# A lower bound for every wave function made of electron pairs in fixed orbitals: 8 electrons in 7 orbitals of uracil with its C4–H10 bond stretched to 1.25 Å

Uracil (C₄H₄N₂O₂, SMILES O=c1cc[nH]c(=O)[nH]1, with its heavy atoms numbered from the left), with its C4–H10 bond stretched from 1.08 to 1.25 Å. Bond lengths in Å: C3–C4 1.34; C4–N5 1.36. We keep 8 electrons in 7 localized RHF/6-31G orbitals, and freeze the other 50. Filled in the mean field: 1 = σ(C4–N5), 2 = σ(C4–H10), 3 = p(N5), 4 = π(C3–C4). Empty: 5 = π*(C3–C4), 6 = σ*(C4–H10), 7 = σ*(C4–N5). Only h_pp and the Coulomb and exchange integrals are kept, as no others matter below.

H = Σ h_pq E_pq + ½ Σ (pq|rs) (E_pq E_rs − δ_qr E_ps), where E_pq = a†_p↑ a_q↑ + a†_p↓ a_q↓. It is defined by these rounded integrals, in millihartree, with h_pq = h_qp and (pq|rs) = (qp|rs) = (rs|pq). Any others are zero.
h11 = −4285, h22 = −3304, h33 = −3218, h44 = −2709, h55 = −2752, h66 = −2593, h77 = −3107
(11|11) = 785, (11|22) = 391, (11|33) = 547, (11|44) = 337, (11|55) = 429, (11|66) = 393, (11|77) = 706, (22|22) = 643, (22|33) = 274, (22|44) = 331, (22|55) = 400, (22|66) = 612, (22|77) = 423, (33|33) = 585, (33|44) = 256, (33|55) = 323, (33|66) = 271, (33|77) = 511, (44|44) = 440, (44|55) = 437, (44|66) = 326, (44|77) = 358, (55|55) = 485, (55|66) = 395, (55|77) = 455, (66|66) = 629, (66|77) = 427, (77|77) = 696
(12|12) = 13, (13|13) = 54, (14|14) = 10, (15|15) = 17, (16|16) = 15, (17|17) = 168, (23|23) = 2, (24|24) = 14, (25|25) = 28, (26|26) = 163, (27|27) = 22, (34|34) = 9, (35|35) = 43, (36|36) = 2, (37|37) = 24, (45|45) = 122, (46|46) = 9, (47|47) = 11, (56|56) = 20, (57|57) = 28, (67|67) = 24

Proved bounds are rounded outwards, the gaps between them come from the printed numbers, and a number after “at most” is rounded up. Means, estimates and other approximate numbers below are rounded one at a time, so a list of them can miss its exact total in the last digit, and one that shows as zero may just be small.

Let E be the lowest energy of 8 electrons among states in which each of these orbitals is either empty or doubly occupied (seniority zero). They include perfect pairing, the antisymmetrized geminal power and pair coupled cluster in these orbitals, so a lower bound on E limits the expectation value of H in any of those wave functions.

## Pairs as hard-core bosons

Let b_p = a_p↓ a_p↑ and N_p = b_p†b_p, which is 0 or 1. The b of different orbitals commute, and b_p b_p† = 1 − N_p. On these states
H = Σ_p (2 h_pp + (pp|pp)) N_p + Σ_{p<q} (4 (pp|qq) − 2 K_pq) N_p N_q + Σ_{p<q} K_pq (b_p†b_q + b_q†b_p),
with K_pq = (pq|pq). Count departures from the mean-field state Φ by x_i = 1 − N_i for its filled orbitals and x_a = N_a for its empty ones. Then the first two sums are
D = −16239 + 2839 x1 + 2039 x2 + 1673 x3 + 1348 x4 + 917 x5 + 1473 x6 + 2024 x7 + 1538 x1x2 + 2080 x1x3 + 1328 x1x4 − 1682 x1x5 − 1542 x1x6 − 2488 x1x7 + 1092 x2x3 + 1296 x2x4 − 1544 x2x5 − 2122 x2x6 − 1648 x2x7 + 1006 x3x4 − 1206 x3x5 − 1080 x3x6 − 1996 x3x7 − 1504 x4x5 − 1286 x4x6 − 1410 x4x7 + 1540 x5x6 + 1764 x5x7 + 1660 x6x7

## A trial state

Moving a pair from i to a raises D by some Δ. If that were the only excitation, it would have the amplitude −t, with t = K/(Δ/2 + √(Δ²/4 + K²)), and would lower the energy by K t. These are the main ones. Of the twelve excitations with a nonzero K, we keep only the ten with the largest t.

| i → a | K | Δ | t | K t |
| --- | --- | --- | --- | --- |
| 1 → 5 | 17 | 2074 | 0.008 | 0.1 |
| 1 → 7 | 168 | 2375 | 0.070 | 11.8 |
| 2 → 5 | 28 | 1412 | 0.020 | 0.6 |
| 2 → 6 | 163 | 1390 | 0.116 | 18.9 |
| 2 → 7 | 22 | 2415 | 0.009 | 0.2 |
| 3 → 5 | 43 | 1384 | 0.031 | 1.3 |
| 3 → 7 | 24 | 1701 | 0.014 | 0.3 |
| 4 → 5 | 122 | 761 | 0.1564 | 19.1 |
| 4 → 6 | 9 | 1535 | 0.006 | 0.1 |
| 4 → 7 | 11 | 1962 | 0.006 | 0.1 |

Tuning the amplitudes numerically for the lowest energy gives
ψ = exp(−0.01 b5†b1 − 0.07 b7†b1 − 0.02 b5†b2 − 0.12 b6†b2 − 0.01 b7†b2 − 0.03 b5†b3 − 0.01 b7†b3 − 0.16 b5†b4) Φ.
Summing exactly over its 23 configurations gives ⟨x⟩ ≈ (0.005, 0.015, 0.001, 0.025, 0.026, 0.014, 0.005). D has the mean −16186.36 and the hops −104.25, both rounded up, so E ≤ −16290.6.

## A nearly linear bound on D

The squares will need a positive multiple of each x, so first get rid of most of D's products. They are large, but they are nearly those of the square of the total charge. With y_i = −x_i and y_a = x_a, the sum Σ y is zero, so we may subtract (Σ λ_p y_p)(Σ y). That takes λ_p + λ_q from the coefficient of each y_p y_q, and λ_p from that of x_p, as x² = x. If every y_p y_q had the same coefficient, taking each λ to be half of it would remove them all. In general we tune the λ numerically for the best final bound, together with the bounds on the products that remain. That tuning allows the square of any combination of the b, or of the b†, and not only the simpler squares in the next section. Tuning the λ, with general squares and nothing rounded, reaches a lower bound of about −16292.8 (computed, not proved). With
λ = (824, 722, 384, 568, 822, 718, 942),
D = −16239 + 2015 x1 + 1317 x2 + 1289 x3 + 780 x4 + 95 x5 + 755 x6 + 1082 x7 − 8 x1x2 + 872 x1x3 − 64 x1x4 − 36 x1x5 − 722 x1x7 − 14 x2x3 + 6 x2x4 − 682 x2x6 + 16 x2x7 + 54 x3x4 + 22 x3x6 − 670 x3x7 − 114 x4x5 + 100 x4x7
Keep each positive product k_ia x_i x_a whose filled and empty orbitals are joined by a hop, and drop the other positive products. Bound each negative one by its own x, using x_p (1 − x_q) ≥ 0:
−8 x1x2 ≥ −8 x1, −64 x1x4 ≥ −64 x1, −36 x1x5 ≥ −36 x1, −722 x1x7 ≥ −722 x1, −14 x2x3 ≥ −14 x3, −682 x2x6 ≥ −682 x6, −670 x3x7 ≥ −670 x3, −114 x4x5 ≥ −114 x4
That leaves
D ≥ −16239 + 1185 x1 + 1317 x2 + 605 x3 + 666 x4 + 95 x5 + 73 x6 + 1082 x7 + 16 x2x7 + 22 x3x6 + 100 x4x7

## Squares that vanish to first order

To first order in its amplitudes, a state like ψ is annihilated by B_i = b_i† + Σ_a t_ia b_a† and by B_a = b_a + Σ_i t_ia b_i. Subtract Σ z_p B_p†B_p from H. Subtract the square of b_i†b_a + t_ia too, with the weight k_ia, which uses up a kept product and costs k_ia t_ia². That removes the hop between i and a exactly if t_ia = K_ia/(z_i + z_a + k_ia). The squares of the B also contain z_p x_p + r_p (1 − x_p), where r_p = Σ_q z_q t_pq², which we round up, and the r are what lowers the bound. A hop c between two filled or two empty orbitals becomes a square when |c| (x_p + x_q) is added, so that is taken from the x too. The z should be as large as all this allows. Subtracting μ Σ y trades the filled orbitals' coefficients against the empty ones'. The numerically tuned value μ = −249 leaves room for
z = (871, 1047, 298, 399, 314, 299, 1288)
B1 = b1† + (17/1185) b5† + (15/1170) b6† + (168/2159) b7†
B2 = b2† + (28/1361) b5† + (163/1346) b6† + (22/2351) b7†
B3 = b3† + (43/612) b5† + (2/619) b6† + (24/1586) b7†
B4 = b4† + (122/713) b5† + (9/698) b6† + (11/1787) b7†
B5 = b5 + (17/1185) b1 + (28/1361) b2 + (43/612) b3 + (122/713) b4
B6 = b6 + (15/1170) b1 + (163/1346) b2 + (2/619) b3 + (9/698) b4
B7 = b7 + (168/2159) b1 + (22/2351) b2 + (24/1586) b3 + (11/1787) b4

The squares' cross terms also change the hops between two filled or two empty orbitals, to c = K_pq − Σ_s z_s t_ps t_qs. The table below adds up their unrounded sizes for each orbital, and rounds up. The c are about
11.5 for 1–2, 52.2 for 1–3, 8.6 for 1–4, 1.2 for 2–3, 12.4 for 2–4, 5.1 for 3–4, 16.3 for 5–6, 26.1 for 5–7, 21.9 for 6–7

| orbital | coefficient of x, with μ | z | r | sizes of its leftover hops | what is left |
| --- | --- | --- | --- | --- | --- |
| 1 | 936 | 871 | 7.92 | 72.3 | 0.62 |
| 2 | 1068 | 1047 | 4.64 | 25.2 | 0.44 |
| 3 | 356 | 298 | 1.85 | 58.5 | 1.35 |
| 4 | 417 | 399 | 9.3 | 26.1 | 1.2 |
| 5 | 344 | 314 | 13.78 | 42.4 | 1.38 |
| 6 | 322 | 299 | 15.57 | 38.2 | 0.37 |
| 7 | 1331 | 1288 | 5.45 | 48 | 0.45 |

No leftover is negative. The terms k t² add up to at most 0.01. Hence E ≥ −16239 − 7.92 − 4.64 − 1.85 − 9.3 − 13.78 − 15.57 − 5.45 − 0.01 = −16297.52.

The lower bound is at most 7.0 below the upper bound. Evaluating each nonnegative part in ψ shows where that slack lies.

| part | slack |
| --- | --- |
| the squares for the filled orbitals | 0.9 |
| the squares for the empty orbitals | 0.9 |
| the squares for the leftover hops | 3.8 |
| the squares of the b_i†b_a + t | 0.0 |
| the products that were dropped or bounded | 1.2 |
| the leftover terms in x, and rounding | 0.1 |
| rounding of the total and of the rows above | 0.1 |

## Putting the other hops to work

A hop K between two filled or two empty orbitals was paid for by the plain square of b_p + b_q or its adjoint, which doesn't vanish on ψ. Use the square of B_p + B_q instead. It pays for part of the main hops as well, and should win back up to about K Σ_s (t_ps + t_qs)².

| hop | K | estimated gain |
| --- | --- | --- |
| 1–2 | 13 | 0.3 |
| 1–3 | 54 | 0.9 |
| 1–4 | 10 | 0.4 |
| 2–3 | 2 | 0.0 |
| 2–4 | 14 | 0.8 |
| 3–4 | 9 | 0.5 |
| 5–6 | 20 | 1.2 |
| 5–7 | 28 | 1.3 |
| 6–7 | 24 | 0.6 |

Do this for 1–2, 1–3, 1–4, 2–4, 3–4, 5–6, 5–7 and 6–7, and skip any hop whose estimate is under 5% of the largest. So subtract Σ Z_pq B_p†B_q, where the matrix Z has z on its diagonal and these K off it, and is positive definite. The amplitudes must now solve Σ_j Z_ij t_ja + Σ_b t_ib Z_ba + k_ia t_ia = K_ia, and r_p = Σ t_pq Z_qs t_sp. With μ = −260, take
z = (928, 1057, 339, 408, 362, 342, 1343)
B1 = b1† + 0.0076 b5† + 0.0091 b6† + 0.0735 b7†
B2 = b2† + 0.0163 b5† + 0.116 b6† + 0.0074 b7†
B3 = b3† + 0.0583 b5† + 0.0109 b7†
B4 = b4† + 0.1571 b5† + 0.0054 b6† + 0.003 b7†
B5 = b5 + 0.0076 b1 + 0.0163 b2 + 0.0583 b3 + 0.1571 b4
B6 = b6 + 0.0091 b1 + 0.116 b2 + 0.0054 b4
B7 = b7 + 0.0735 b1 + 0.0074 b2 + 0.0109 b3 + 0.003 b4

The squares' cross terms also change the hops between two filled or two empty orbitals, to c = K_pq − Z_pq − Σ t_ps Z_su t_uq. The table below adds up their unrounded sizes for each orbital, and rounds up. The c are about
−1.4 for 1–2, −1.4 for 1–3, −1.1 for 1–4, 1.4 for 2–3, −1.6 for 2–4, −3.4 for 3–4, −2.7 for 5–6, −1.5 for 5–7, −1.7 for 6–7

| orbital | coefficient of x, with μ | z | r | sizes of its leftover hops | what is left |
| --- | --- | --- | --- | --- | --- |
| 1 | 925 | 928 | 7.38 | 3.9 | 0.48 |
| 2 | 1057 | 1057 | 4.9 | 4.4 | 0.5 |
| 3 | 345 | 339 | 1.43 | 6.2 | 1.23 |
| 4 | 406 | 408 | 9.02 | 6.2 | 0.82 |
| 5 | 355 | 362 | 11.87 | 4.2 | 0.67 |
| 6 | 333 | 342 | 14.36 | 4.4 | 0.96 |
| 7 | 1342 | 1343 | 5.23 | 3.2 | 1.03 |

No leftover is negative. Rounding the amplitudes leaves hops between filled and empty orbitals whose sizes add up to at most 0.43. The terms k t² add up to at most 0.01. Hence E ≥ −16239 − 7.38 − 4.9 − 1.43 − 9.02 − 11.87 − 14.36 − 5.23 − 0.43 − 0.01 = −16293.63.

The lower bound is at most 3.1 below the upper bound. Evaluating each nonnegative part in ψ shows where that slack lies.

| part | slack |
| --- | --- |
| the squares for the filled orbitals | 0.4 |
| the squares for the empty orbitals | 0.5 |
| the squares for the leftover hops | 0.4 |
| the squares of the b_i†b_a + t | 0.0 |
| the products that were dropped or bounded | 1.2 |
| the leftover terms in x, and rounding | 0.5 |
| rounding of the total and of the rows above | 0.1 |

## Testing a natural-orbital functional

Piris's functional PNOF7 prescribes the means of x_p x_q and b_p†b_q directly, without a wave function. Pair the orbitals as 1–7, 2–6 and 4–5, and let φ_p = √(⟨x_p⟩(1 − ⟨x_p⟩)). The two orbitals of a pair are excited together, with ⟨b_i†b_a⟩ = −φ_i. Orbitals of different pairs are excited independently, and yet have ⟨b_p†b_q⟩ = −φ_p φ_q. With ⟨x⟩ = 0.006, 0.016 and 0.029 for the pairs, which is near its minimum, and 0 for any other orbital, its energy is about −16294.4. That is below the bound, so no paired state has these means, and some part of the proof must be negative for them.

| part | value for PNOF7 |
| --- | --- |
| the squares for the filled orbitals | −1.1 |
| the squares for the empty orbitals | −1.6 |
| the squares for the leftover hops | 0.8 |
| the squares of the b_i†b_a + t | 0.0 |
| the products that were dropped or bounded | 0.6 |
| the leftover terms in x, and rounding | 0.6 |
| rounding of the total and of the rows above | −0.1 |

## Result

So, rounding outwards, −16293.7 ≤ E ≤ −16290.6 is proved for this Hamiltonian. The window is 3.1 millihartree wide, against the 51.6 by which the upper bound lies below the mean-field determinant. Diagonalizing in floating point gives E ≈ −16290.8, which isn't part of the proof.

# The same method for 8 electrons in 7 orbitals of uracil with its C4–H10 bond stretched to 2.15 Å

Uracil (C₄H₄N₂O₂, SMILES O=c1cc[nH]c(=O)[nH]1, with its heavy atoms numbered from the left), with its C4–H10 bond stretched from 1.08 to 2.15 Å. Bond lengths in Å: C3–C4 1.34; C4–N5 1.36. We keep 8 electrons in 7 localized RHF/6-31G orbitals, and freeze the other 50. Filled in the mean field: 1 = σ(C4–N5), 2 = σ(C4–H10), 3 = p(N5), 4 = π(C3–C4). Empty: 5 = π*(C3–C4), 6 = σ*(C4–H10), 7 = σ*(C4–N5). Only h_pp and the Coulomb and exchange integrals are kept, as no others matter below.

H = Σ h_pq E_pq + ½ Σ (pq|rs) (E_pq E_rs − δ_qr E_ps), where E_pq = a†_p↑ a_q↑ + a†_p↓ a_q↓. It is defined by these rounded integrals, in millihartree, with h_pq = h_qp and (pq|rs) = (qp|rs) = (rs|pq). Any others are zero.
h11 = −4183, h22 = −2637, h33 = −3162, h44 = −2623, h55 = −2644, h66 = −2455, h77 = −2980
(11|11) = 783, (11|22) = 334, (11|33) = 545, (11|44) = 337, (11|55) = 432, (11|66) = 346, (11|77) = 705, (22|22) = 469, (22|33) = 242, (22|44) = 283, (22|55) = 334, (22|66) = 470, (22|77) = 352, (33|33) = 587, (33|44) = 256, (33|55) = 325, (33|66) = 247, (33|77) = 512, (44|44) = 443, (44|55) = 437, (44|66) = 285, (44|77) = 358, (55|55) = 486, (55|66) = 340, (55|77) = 456, (66|66) = 505, (66|77) = 368, (77|77) = 695
(12|12) = 13, (13|13) = 54, (14|14) = 10, (15|15) = 19, (16|16) = 17, (17|17) = 166, (23|23) = 2, (24|24) = 10, (25|25) = 20, (26|26) = 174, (27|27) = 17, (34|34) = 9, (35|35) = 44, (36|36) = 2, (37|37) = 25, (45|45) = 122, (46|46) = 8, (47|47) = 11, (56|56) = 17, (57|57) = 28, (67|67) = 22

Let E be the lowest energy of 8 electrons among states in which each of these orbitals is either empty or doubly occupied (seniority zero).

## Pairs as hard-core bosons

On these states
H = Σ_p (2 h_pp + (pp|pp)) N_p + Σ_{p<q} (4 (pp|qq) − 2 K_pq) N_p N_q + Σ_{p<q} K_pq (b_p†b_q + b_q†b_p),
with K_pq = (pq|pq). Count departures from the mean-field state Φ by x_i = 1 − N_i for its filled orbitals and x_a = N_a for its empty ones. Then the first two sums are
D = −15136 + 2873 x1 + 1419 x2 + 1695 x3 + 1357 x4 + 900 x5 + 585 x6 + 2005 x7 + 1310 x1x2 + 2072 x1x3 + 1328 x1x4 − 1690 x1x5 − 1350 x1x6 − 2488 x1x7 + 964 x2x3 + 1112 x2x4 − 1296 x2x5 − 1532 x2x6 − 1374 x2x7 + 1006 x3x4 − 1212 x3x5 − 984 x3x6 − 1998 x3x7 − 1504 x4x5 − 1124 x4x6 − 1410 x4x7 + 1326 x5x6 + 1768 x5x7 + 1428 x6x7

## A trial state

Of the twelve excitations with a nonzero K, we keep only the ten with the largest t.

| i → a | K | Δ | t | K t |
| --- | --- | --- | --- | --- |
| 1 → 5 | 19 | 2083 | 0.009 | 0.2 |
| 1 → 6 | 17 | 2108 | 0.008 | 0.1 |
| 1 → 7 | 166 | 2390 | 0.069 | 11.5 |
| 2 → 5 | 20 | 1023 | 0.020 | 0.4 |
| 2 → 6 | 174 | 472 | 0.329 | 57.2 |
| 2 → 7 | 17 | 2050 | 0.008 | 0.1 |
| 3 → 5 | 44 | 1383 | 0.032 | 1.4 |
| 3 → 7 | 25 | 1702 | 0.015 | 0.4 |
| 4 → 5 | 122 | 753 | 0.158 | 19.3 |
| 4 → 6 | 8 | 818 | 0.010 | 0.1 |

Tuning the amplitudes numerically for the lowest energy gives
ψ = exp(−0.01 b5†b1 − 0.01 b6†b1 − 0.07 b7†b1 − 0.01 b5†b2 − 0.33 b6†b2 − 0.03 b5†b3 − 0.01 b7†b3 − 0.16 b5†b4) Φ.
Summing exactly over its 26 configurations gives ⟨x⟩ ≈ (0.005, 0.098, 0.001, 0.025, 0.026, 0.098, 0.005). D has the mean −15057.31 and the hops −168.29, both rounded up, so E ≤ −15225.6.

## A nearly linear bound on D

With y_i = −x_i and y_a = x_a, the sum Σ y is zero, so we may subtract (Σ λ_p y_p)(Σ y). Tuning the λ, with general squares and nothing rounded, reaches a lower bound of about −15228.2 (computed, not proved). With
λ = (801, 519, 435, 575, 777, 549, 879),
D = −15136 + 2072 x1 + 900 x2 + 1260 x3 + 782 x4 + 123 x5 + 36 x6 + 1126 x7 − 10 x1x2 + 836 x1x3 − 48 x1x4 − 112 x1x5 − 808 x1x7 + 10 x2x3 + 18 x2x4 − 464 x2x6 + 24 x2x7 − 4 x3x4 − 684 x3x7 − 152 x4x5 + 44 x4x7 + 112 x5x7
Keep each positive product k_ia x_i x_a whose filled and empty orbitals are joined by a hop, and drop the other positive products. Bound each negative one by its own x, using x_p (1 − x_q) ≥ 0:
−10 x1x2 ≥ −10 x1, −48 x1x4 ≥ −48 x1, −112 x1x5 ≥ −112 x1, −808 x1x7 ≥ −808 x1, −464 x2x6 ≥ −464 x2, −4 x3x4 ≥ −4 x3, −684 x3x7 ≥ −684 x3, −152 x4x5 ≥ −152 x4
That leaves
D ≥ −15136 + 1094 x1 + 436 x2 + 572 x3 + 630 x4 + 123 x5 + 36 x6 + 1126 x7 + 24 x2x7 + 44 x4x7

## Squares that vanish to first order

Subtract Σ z_p B_p†B_p from H. Subtract the square of b_i†b_a + t_ia too, with the weight k_ia, which uses up a kept product and costs k_ia t_ia². That removes the hop between i and a exactly if t_ia = K_ia/(z_i + z_a + k_ia). The numerically tuned value μ = −208 leaves room for
z = (822, 241, 307, 410, 305, 242, 1292)
B1 = b1† + (19/1127) b5† + (17/1064) b6† + (166/2114) b7†
B2 = b2† + (20/546) b5† + (174/483) b6† + (17/1557) b7†
B3 = b3† + (44/612) b5† + (2/549) b6† + (25/1599) b7†
B4 = b4† + (122/715) b5† + (8/652) b6† + (11/1746) b7†
B5 = b5 + (19/1127) b1 + (20/546) b2 + (44/612) b3 + (122/715) b4
B6 = b6 + (17/1064) b1 + (174/483) b2 + (2/549) b3 + (8/652) b4
B7 = b7 + (166/2114) b1 + (17/1557) b2 + (25/1599) b3 + (11/1746) b4

The squares' cross terms also change the hops between two filled or two empty orbitals, to c = K_pq − Σ_s z_s t_ps t_qs. The table below adds up their unrounded sizes for each orbital, and rounds up. The c are about
10.3 for 1–2, 52.0 for 1–3, 8.4 for 1–4, 0.7 for 2–3, 6.9 for 2–4, 5.1 for 3–4, 12.7 for 5–6, 26.0 for 5–7, 20.0 for 6–7

| orbital | coefficient of x, with μ | z | r | sizes of its leftover hops | what is left |
| --- | --- | --- | --- | --- | --- |
| 1 | 886 | 822 | 8.12 | 70.8 | 1.32 |
| 2 | 228 | 241 | 31.97 | 18 | 0.97 |
| 3 | 364 | 307 | 1.9 | 57.9 | 1 |
| 4 | 422 | 410 | 8.97 | 20.5 | 0.47 |
| 5 | 331 | 305 | 14.09 | 38.7 | 1.39 |
| 6 | 244 | 242 | 31.56 | 32.7 | 0.86 |
| 7 | 1334 | 1292 | 5.19 | 46.1 | 1.09 |

No leftover is negative. The terms k t² add up to at most 0.01. Hence E ≥ −15136 − 8.12 − 31.97 − 1.9 − 8.97 − 14.09 − 31.56 − 5.19 − 0.01 = −15237.81.

The lower bound is at most 12.3 below the upper bound.

| part | slack |
| --- | --- |
| the squares for the filled orbitals | 1.2 |
| the squares for the empty orbitals | 1.5 |
| the squares for the leftover hops | 7.5 |
| the squares of the b_i†b_a + t | 0.0 |
| the products that were dropped or bounded | 1.7 |
| the leftover terms in x, and rounding | 0.3 |
| rounding of the total and of the rows above | 0.1 |

## Putting the other hops to work

A hop K between two filled or two empty orbitals was paid for by the plain square of b_p + b_q or its adjoint, which doesn't vanish on ψ. Use the square of B_p + B_q instead.

| hop | K | estimated gain |
| --- | --- | --- |
| 1–2 | 13 | 2.0 |
| 1–3 | 54 | 0.9 |
| 1–4 | 10 | 0.4 |
| 2–3 | 2 | 0.3 |
| 2–4 | 10 | 1.8 |
| 3–4 | 9 | 0.5 |
| 5–6 | 17 | 3.4 |
| 5–7 | 28 | 1.4 |
| 6–7 | 22 | 3.2 |

Do this for 1–2, 1–3, 1–4, 2–3, 2–4, 3–4, 5–6, 5–7 and 6–7. So subtract Σ Z_pq B_p†B_q, where the matrix Z has z on its diagonal and these K off it, and is positive definite. The amplitudes must now solve Σ_j Z_ij t_ja + Σ_b t_ib Z_ba + k_ia t_ia = K_ia, and r_p = Σ t_pq Z_qs t_sp. With μ = −200, take
z = (896, 259, 367, 431, 331, 260, 1327)
B1 = b1† + 0.0095 b5† + 0.0094 b6† + 0.0741 b7†
B2 = b2† + 0.0209 b5† + 0.3341 b6† + 0.005 b7†
B3 = b3† + 0.0598 b5† − 0.0007 b6† + 0.0114 b7†
B4 = b4† + 0.1588 b5† + 0.0026 b6† + 0.0031 b7†
B5 = b5 + 0.0095 b1 + 0.0209 b2 + 0.0598 b3 + 0.1588 b4
B6 = b6 + 0.0094 b1 + 0.3341 b2 − 0.0007 b3 + 0.0026 b4
B7 = b7 + 0.0741 b1 + 0.005 b2 + 0.0114 b3 + 0.0031 b4

The squares' cross terms also change the hops between two filled or two empty orbitals, to c = K_pq − Z_pq − Σ t_ps Z_su t_uq. The table below adds up their unrounded sizes for each orbital, and rounds up. The c are about
−2.0 for 1–2, −1.4 for 1–3, −1.2 for 1–4, −0.9 for 2–3, −2.3 for 2–4, −3.2 for 3–4, −2.7 for 5–6, −1.5 for 5–7, −1.4 for 6–7

| orbital | coefficient of x, with μ | z | r | sizes of its leftover hops | what is left |
| --- | --- | --- | --- | --- | --- |
| 1 | 894 | 896 | 7.42 | 4.7 | 0.72 |
| 2 | 236 | 259 | 29.52 | 5.2 | 1.32 |
| 3 | 372 | 367 | 1.4 | 5.6 | 0.8 |
| 4 | 430 | 431 | 8.41 | 6.8 | 0.61 |
| 5 | 323 | 331 | 12.72 | 4.3 | 0.42 |
| 6 | 236 | 260 | 29.1 | 4.2 | 0.9 |
| 7 | 1326 | 1327 | 5.09 | 3 | 1.09 |

No leftover is negative. Rounding the amplitudes leaves hops between filled and empty orbitals whose sizes add up to at most 0.27. The terms k t² add up to at most 0.01. Hence E ≥ −15136 − 7.42 − 29.52 − 1.4 − 8.41 − 12.72 − 29.1 − 5.09 − 0.27 − 0.01 = −15229.94.

The lower bound is at most 4.4 below the upper bound.

| part | slack |
| --- | --- |
| the squares for the filled orbitals | 0.4 |
| the squares for the empty orbitals | 0.5 |
| the squares for the leftover hops | 1.2 |
| the squares of the b_i†b_a + t | 0.0 |
| the products that were dropped or bounded | 1.7 |
| the leftover terms in x, and rounding | 0.6 |

## Testing a natural-orbital functional

Piris's functional PNOF7 prescribes the means of x_p x_q and b_p†b_q directly, without a wave function. Pair the orbitals as 1–7, 2–6 and 4–5, and let φ_p = √(⟨x_p⟩(1 − ⟨x_p⟩)). With ⟨x⟩ = 0.007, 0.11 and 0.033 for the pairs, which is near its minimum, and 0 for any other orbital, its energy is about −15234.4. That is below the bound, so no paired state has these means, and some part of the proof must be negative for them.

| part | value for PNOF7 |
| --- | --- |
| the squares for the filled orbitals | −3.1 |
| the squares for the empty orbitals | −5.5 |
| the squares for the leftover hops | 2.3 |
| the squares of the b_i†b_a + t | 0.0 |
| the products that were dropped or bounded | 1.2 |
| the leftover terms in x, and rounding | 0.6 |

## Result

So, rounding outwards, −15230.0 ≤ E ≤ −15225.6 is proved for this Hamiltonian. The window is 4.4 millihartree wide, against the 89.6 by which the upper bound lies below the mean-field determinant. Diagonalizing in floating point gives E ≈ −15225.8, which isn't part of the proof.